Three strictly correlated electrons in a row of two Gaussian dots

On a continuous line, the density ρ is a sum of normalized peaks, with weights 2.1 for exp(−x²) and 0.9 for exp(−(x − 3)²). Pairs at distance d repel with w = 1/d − 1/√(d² + 16). V is the least mean repulsion of any plan, a joint distribution of the three positions with density ρ.

Bounds on the repulsion are rounded outwards (lower ones down, upper ones up), but the terms of a sum to the nearest. Gaps come from the printed numbers.

Let N(x) be the mean number to the left of x. For falling, convex w, Seidl's plan is optimal (Colombo, De Pascale and Di Marino): draw t uniformly from (0, 1), and put the electrons where N(x) = t, t + 1 and t + 2. It keeps the count in every interval as steady as whole numbers allow. Here the electrons' territories meet at x = −0.04 and 1.17.

To bound its energy, cut t into K equal slices. Since w is convex, a pair's mean repulsion in a slice is at least w at its mean distance (Jensen), and at most the chord of w there, drawn across all distances that the positions' ranges allow (w at the least, if they are unbounded). For K = 5, with the chords from unrounded positions:
t | ranges of the positions | mean positions | repulsion ≥ | ≤
0 to 0.2 | −∞ to −0.93, −0.04 to 0.13, 1.17 to 2.15 | −1.25721, 0.04232, 1.63614 | 0.53174 + 0.14306 + 0.39518 ≥ 1.069 | 1.633
0.2 to 0.4 | −0.93 to −0.62, 0.13 to 0.30, 2.15 to 2.70 | −0.7607, 0.2148, 2.4481 | 0.7822 + 0.1166 + 0.2295 ≥ 1.128 | 1.212
0.4 to 0.6 | −0.62 to −0.40, 0.30 to 0.50, 2.70 to 3.10 | −0.5058, 0.4014, 2.9000 | 0.85848 + 0.10327 + 0.18819 ≥ 1.149 | 1.220
0.6 to 0.8 | −0.40 to −0.21, 0.50 to 0.75, 3.10 to 3.54 | −0.305, 0.622, 3.310 | 0.8352 + 0.0911 + 0.1645 ≥ 1.090 | 1.161
0.8 to 1 | −0.21 to −0.04, 0.75 to 1.17, 3.54 to ∞ | −0.1276, 0.9346, 3.9476 | 0.6998 + 0.0703 + 0.1322 ≥ 0.902 | 1.072

Averaging over the slices, with the last upper bound standing for V in gap/V:
K | V ≥ | V ≤ | gap/V | time
1 | 1.02 | no bound | – | 0.01 s
2 | 1.04 | 2.30 | 117% | 0.01 s
5 | 1.0676 | 1.2596 | 18% | 0.02 s
20 | 1.0771 | 1.0933 | 1.5% | 0.07 s
100 | 1.07813 | 1.07941 | 0.12% | 0.3 s
500 | 1.078221 | 1.078356 | 0.013% | 1 s

The dual certificate is the Kantorovich potential u, whose slope at x is the leftward force from the other electrons when one is at x. With u(−∞) = 0, uncertified and from unrounded positions:
x | ρ | N(x) | the others | u′ | u
−1.5 | 0.12 | 0.036 | 0.0, 1.3 | 0.54 | 0.61
−1 | 0.44 | 0.165 | 0.1, 2.0 | 0.90 | 0.97
−0.5 | 0.92 | 0.503 | 0.4, 2.9 | 1.27 | 1.52
0 | 1.2 | 1.050 | −1.4, 1.4 | 0.04 | 2.04
0.5 | 0.92 | 1.597 | −0.4, 3.1 | −1.09 | 1.64
1 | 0.45 | 1.937 | −0.1, 4.0 | −0.73 | 1.17
1.5 | 0.18 | 2.080 | −1.3, 0.0 | −0.55 | 0.84
2 | 0.21 | 2.166 | −1.0, 0.1 | −0.34 | 0.62
2.5 | 0.40 | 2.315 | −0.7, 0.2 | −0.24 | 0.48
3 | 0.51 | 2.550 | −0.5, 0.5 | −0.19 | 0.37
3.5 | 0.40 | 2.784 | −0.2, 0.7 | −0.16 | 0.29
4 | 0.19 | 2.929 | −0.1, 1.0 | −0.12 | 0.22
4.5 | 0.054 | 2.985 | −0.1, 1.1 | −0.09 | 0.16

Moving the peaks, with their shapes fixed (K = 200):
centres | V ≥ | V ≤
0, 1.5 | 1.70794 | 1.70860
0, 2.25 | 1.28799 | 1.28853
0, 4.5 | 0.91476 | 0.91523
0, 6 | 0.85892 | 0.85945